A sum of squares for a compass model on an infinite decorated chain of three sites per cell

Each site has a spin ½ with Pauli matrices X, Y, Z, and a string is a product of these. H is the sum of h over all shifts of the site numbers by multiples of 3. Enclose the ground-state energy per cell, e₀, for
  (a) h = −3X₁X₂ − 4X₁X₃ − 4Z₂Z₄ − 4X₂X₅ − 2Y₂Y₆ − 2Z₃Z₄
  (b) h = 3Z₁Z₂ + 2X₁X₃ + Z₂Z₄ + X₂X₅ + Y₂Y₆ + 3X₃X₄

Bounds are rounded outwards (lower ones down, upper ones up). Unless stated otherwise, percentages come from the rounded numbers as printed.

(a) Giving each term its own lowest eigenvalue, e₀ ≥ −19. The aim is to write the energy as a constant plus squares A†A, whose means cannot be negative. H is unchanged by shifts. Average the ground state over them, and write ≃ between operators that then have equal means. In A†A, two strings with real coefficients leave a cross term only if they commute, and a relative factor i reverses that. Take
  A₁ = 8X₂X₅ − 6X₄X₆ − 3Z₆Z₇ + 3iX₂Y₅Z₇
    A₁†A₁ = 118 − 96X₂X₄X₅X₆ − 48X₂X₅Z₆Z₇ − 48Z₅Z₇ ≃ 118 − 96X₂X₄X₅X₆ − 48X₂X₅Z₆Z₇ − 48Z₂Z₄
  A₂ = 2 − 6Z₂Z₄ + Z₆Z₇ + 2iX₁Y₂Z₄ + 4iZ₂Y₄X₅
    A₂†A₂ = 61 − 24Z₂Z₄ + 4Z₆Z₇ − 12Z₂Z₄Z₆Z₇ − 24X₁X₂ − 48X₄X₅ + 16X₁X₂X₄X₅ ≃ 61 − 24Z₂Z₄ + 4Z₃Z₄ − 12Z₂Z₄Z₆Z₇ − 72X₁X₂ + 16X₁X₂X₄X₅
  A₃ = 4 − Z₂Z₄ − 2X₂X₅ − Y₂Y₆ − 2X₄X₆ − Z₆Z₇
    A₃² = 27 − 8Z₂Z₄ − 16X₂X₅ − 8Y₂Y₆ − 16X₄X₆ − 8Z₆Z₇ + 2Z₂Z₄Z₆Z₇ + 8X₂X₄X₅X₆ + 4X₂X₅Z₆Z₇ ≃ 27 − 8Z₂Z₄ − 16X₂X₅ − 8Y₂Y₆ − 16X₁X₃ − 8Z₃Z₄ + 2Z₂Z₄Z₆Z₇ + 8X₂X₄X₅X₆ + 4X₂X₅Z₆Z₇
  A₄ = 4X₁X₂ − 4X₄X₅ − iZ₃Y₄X₅
    A₄†A₄ = 33 − 32X₁X₂X₄X₅ − 8Z₃Z₄
Let W = A₁†A₁ + 2A₂†A₂ + 12A₃² + A₄†A₄, and compare it with the energy term by term:
operator | coefficient in W | in 48h
X₁X₂ | 2·(−72) = −144 | −144
X₁X₃ | 12·(−16) = −192 | −192
Z₂Z₄ | −48 + 2·(−24) + 12·(−8) = −192 | −192
X₂X₅ | 12·(−16) = −192 | −192
Y₂Y₆ | 12·(−8) = −96 | −96
Z₃Z₄ | 2·4 + 12·(−8) − 8 = −96 | −96
X₂X₄X₅X₆ | −96 + 12·8 = 0 | 0
X₂X₅Z₆Z₇ | −48 + 12·4 = 0 | 0
Z₂Z₄Z₆Z₇ | 2·(−12) + 12·2 = 0 | 0
X₁X₂X₄X₅ | 2·16 − 32 = 0 | 0
1 | 118 + 2·61 + 12·27 + 33 = 597 | 0
So 48h ≃ W − 597. As ⟨W⟩ ≥ 0, e₀ ≥ −199/16 = −12.4375.

For an upper bound, take the state (unnormalized, with Z = 1 on ↑), repeated every three sites:
  5|↑↑↑⟩ − 6|↑↑↓⟩ − 4|↑↓↑⟩ + 5|↑↓↓⟩ − 5|↓↑↑⟩ + 4|↓↑↓⟩ + 6|↓↓↑⟩ − 5|↓↓↓⟩ on sites 2, 4 and 6, with ⟨X₂⟩ = −49/51, ⟨X₄⟩ = −50/51, ⟨Z₄⟩ = ⟨Z₆⟩ = 0, ⟨Y₂Y₆⟩ = ⟨Z₂Z₄⟩ = 10/51, ⟨X₄X₆⟩ = 49/51
A term's mean is the product of its parts' means in the blocks. This gives ⟨h⟩ = −3·(−50/51)·(−49/51) − 4·(49/51) − 4·(10/51) − 4·(−49/51)·(−49/51) − 2·(10/51) ≤ −11.5378.

Hence −12.4375 ≤ e₀ ≤ −11.5378, a gap of 7.8% of the trial energy's depth below the spectrum's mean (at 0). A ring of 12 sites gives −11.773 (uncertified). Of the unrounded lower bound's slack in that ring, in shares rounded to add up, the squares in turn hold 30%, 22%, 39%, 9%.

(b) Term by term, e₀ ≥ −11. Average as before. Take
  A₁ = 10 + 7X₃X₄ + 6Z₄Z₅ + iX₂Z₄Y₅
    A₁†A₁ = 186 + 140X₃X₄ + 120Z₄Z₅ + 14X₂X₃Y₄Y₅ + 12X₂X₅ ≃ 186 + 140X₃X₄ + 120Z₁Z₂ + 14X₂X₃Y₄Y₅ + 12X₂X₅
  A₂ = 10 + 4Z₂Z₄ + 3Y₂Y₆ + 8X₄X₆
    A₂² = 189 + 80Z₂Z₄ + 60Y₂Y₆ + 160X₄X₆ ≃ 189 + 80Z₂Z₄ + 60Y₂Y₆ + 160X₁X₃
  A₃ = 10 + 6Z₁Z₂ + 9X₂X₅ + 3Y₂Y₆ − 4iX₃Y₄Z₅
    A₃†A₃ = 242 + 120Z₁Z₂ + 180X₂X₅ + 60Y₂Y₆ − 72X₂X₃Y₄Y₅
Let W = 5A₁†A₁ + 3A₂² + A₃†A₃:
operator | in W | in 240h
Z₁Z₂ | 5·120 + 120 = 720 | 720
X₁X₃ | 3·160 = 480 | 480
Z₂Z₄ | 3·80 = 240 | 240
X₂X₅ | 5·12 + 180 = 240 | 240
Y₂Y₆ | 3·60 + 60 = 240 | 240
X₃X₄ | 5·140 = 700 | 720
X₂X₃Y₄Y₅ | 5·14 − 72 = −2 | 0
1 | 5·186 + 3·189 + 242 = 1739 | 0
So 240h ≃ W − 1739 + 20X₃X₄ + 2X₂X₃Y₄Y₅. As ⟨W⟩ ≥ 0 and no string's mean exceeds 1 in size, e₀ ≥ (−1739 − 20 − 2)/240 = −7.3375.

For an upper bound, start from the uniform mixture with X₁X₃ = X₃X₄ = X₂X₅ = −1, repeated every three sites. With c = cos θ and s = sin θ, U = exp(iθG/2) has U†PU = cP + i·sPG if P anticommutes with G. Apply U, with all its repeats, for
  G = Y₁Z₂X₃, c₁ = 12/13, s₁ = 5/13
Only products of the fixed strings have nonzero means in the starting state, so ⟨Z₁Z₂⟩ = −s₁ = −5/13, ⟨X₁X₃⟩ = ⟨X₃X₄⟩ = −c₁ = −12/13, ⟨Z₂Z₄⟩ = ⟨Y₂Y₆⟩ = 0, ⟨X₂X₅⟩ = −c₁² = −144/169. This gives ⟨h⟩ = 3·(−5/13) + 2·(−12/13) − 144/169 + 3·(−12/13) = −1119/169 ≤ −6.6213.

Hence −7.3375 ≤ e₀ ≤ −6.6213, a gap of 11% of the trial energy's depth below the spectrum's mean (at 0). A ring of 12 sites gives −6.878. The squares hold 24%, 41%, 30%, and the leftover terms 5%.